An infinite flat honeycomb sheet of PbGe, with a cell of 8.4 bohr and model ions

The sheet has two axes of 8.4 bohr at 120°, and each cell holds Pb at (1/3, 2/3, 0) and Ge at (2/3, 1/3, 0), given as two fractions of those axes and a height z in bohr. The atoms are clamped model ions, with Z = 4, r_c = 1.15 for Pb, and Z = 4, r_c = 0.95 for Ge. They repel as point charges, and attract an electron by −Z[erf(2r/r_c + 2) + erf(2r/r_c − 2)]/2r. Electrons, N = 8 per cell, move in all of three-dimensional space with kinetic energy p²/2 and repulsion 1/r (atomic units). Bound the ground-state energy per cell, e, in the limit of large periodic supercells.

Bounds are rounded outwards (lower ones down, upper ones up). Gaps and percentages come from the printed numbers.

From below. Replace the repulsion by erf(r/s)/r with s = 2, which is smaller and has a positive Fourier transform. Its energy then lies above its tangent at any reference charge (Onsager). Neutralize each ion by Gaussian clouds ∝ exp(−r²/w²), with the charges Pb 4 (w = 2.4); Ge 4 (w = 1.9). The electrons become independent, and a cloud of charge q adds q erf(r/√(w² + s²))/r to its ion's potential, which makes it short-ranged:

r | 0.6 | 1 | 2 | 4 | 6
Pb | 0.84 | −0.027 | −0.69 | −0.070 | −0.0044
Ge | 0.62 | −0.67 | −0.61 | −0.040 | −0.0014

The constants per cell are −N/(s√π) = −2.257 for the electrons' self-energy, −4.986 for the clouds', and 0.619 from the leftover repulsions Σqq′ erfc(d/√(w² + w′² + s²))/d between sites at distance d. They come from these pairs, at unrounded d:

pair | d | number per cell | energy
Pb–Ge | 4.850 | 3 | 0.601
Pb–Pb | 8.400 | 3 | 0.015
Ge–Ge | 8.400 | 3 | 0.002
others | – | – | 0.0009

Neumann walls can only lower the levels, so cut space at a centred slab of thickness 12. Outside it the potential exceeds −0.0059, so nothing there lies below the Fermi level, −0.0909. Each screened ion's potential is negative from the walls on, so adding its mirror images lowers the potential inside and makes it periodic. Those bands are certified with 1706 cosine and plane waves, where a Schur complement for the others costs 0.00094, and on 100 k-points, where concavity in k costs 0.0099. With both allowances they sum to at least −2.222, and the occupied ones, with all but the farthest waves' part of that complement, are:

band | parity | near k = 0 | sampled range | electrons | energy
1 | even in z | −0.493 | −0.493 to −0.445 | 2 | −0.928
2 | even in z | −0.170 | −0.352 to −0.170 | 2 | −0.624
3 | even in z | −0.170 | −0.239 to −0.170 | 2 | −0.413
4 | even in z | −0.168 | −0.168 to 0.023 | 0.14 | −0.018
5 | odd in z | −0.159 | −0.159 to −0.086 | 1.86 | −0.227
The energies total −2.210. Concavity, the farthest waves and rounding take off another 0.012.

From above. Take Bloch orbitals that vanish on the walls (1585 waves, periodic parts frozen around each of 25 k-points). Confining the electric field to the slab can only raise its energy (Thomson), which bounds the electrostatics by an Ewald sum over mirror images, whose cores only repel. The freezing damps exchange at separation r by no more than a factor 1 − (r/20)², and what lies beyond is negative and dropped.

trial state | kinetic | ions and Hartree ≤ | exchange ≤ | e ≤ | time
unpolarized | 2.394 | −7.623 | −1.792 | −7.02 | 6 s

The lower bound depends on the clouds as follows, each with its own s. The sums list the three constants in the order above, and gaps are relative to the trial state's exchange energy.

clouds | s | constants + bands | e ≥ | gap to −7.02, over 1.792 | time
points (w = 0) | 2.8 | −1.612 − 6.448 + 0.142 − 1.815 | −9.74 | 152% | 4 s
Pb 4 (w = 2.4); Ge 4 (w = 1.9) | 2 | −2.257 − 4.986 + 0.619 − 2.222 | −8.85 | 102% | 5 s
Pb 2.2 (w = 2.3) + 1.8 (w = 2.5); Ge 4 (w = 1.9) | 2 | −2.257 − 4.994 + 0.615 − 2.211 | −8.85 | 102% | 4 s

At fixed clouds, s trades two losses, measured here in the best trial state: the dropped repulsion erfc(r/s)/r, mirror images included, and the energy of the density's fluctuations about its mean.

s | dropped repulsion | fluctuations | constants + bands | e ≥
0.9 | 0.160 | 3.36 | −5.015 − 5.756 + 0.317 − 0.476 | −10.93
1.4 | 0.394 | 1.72 | −3.224 − 5.438 + 0.419 − 1.005 | −9.25
2 | 0.814 | 0.935 | −2.257 − 4.986 + 0.619 − 2.222 | −8.85
2.5 | 1.26 | 0.623 | −1.805 − 4.601 + 0.855 − 3.492 | −9.05
3 | 1.79 | 0.442 | −1.505 − 4.234 + 1.159 − 4.900 | −9.48

The walls can also be moved in. The spreads are the electrons' uncertified rms z.

slab | potential outside ≥ | e ≥ (Neumann) | spread | e ≤ (Dirichlet) | spread
7 | −0.22 | −9.14 | some at the floor | −6.69 | 1.25
10 | −0.028 | −8.87 | 1.59 | −6.99 | 1.53
12 | −0.0059 | −8.85 | 1.58 | −7.02 | 1.59

So −8.85 ≤ e ≤ −7.02, a gap of 0.229 per electron. Per cell it is 102% of the trial exchange energy and 26% of the upper bound's size. Narrowing the slab to 7 costs 0.29 below and 0.33 above, and there the proved floor outside, which is not sharp, limits the Fermi level. At s = 2 the two losses make up 44.5% and 51.1% of the gap, and the band sum's allowances 0.6%, which leaves 3.8% for the rest.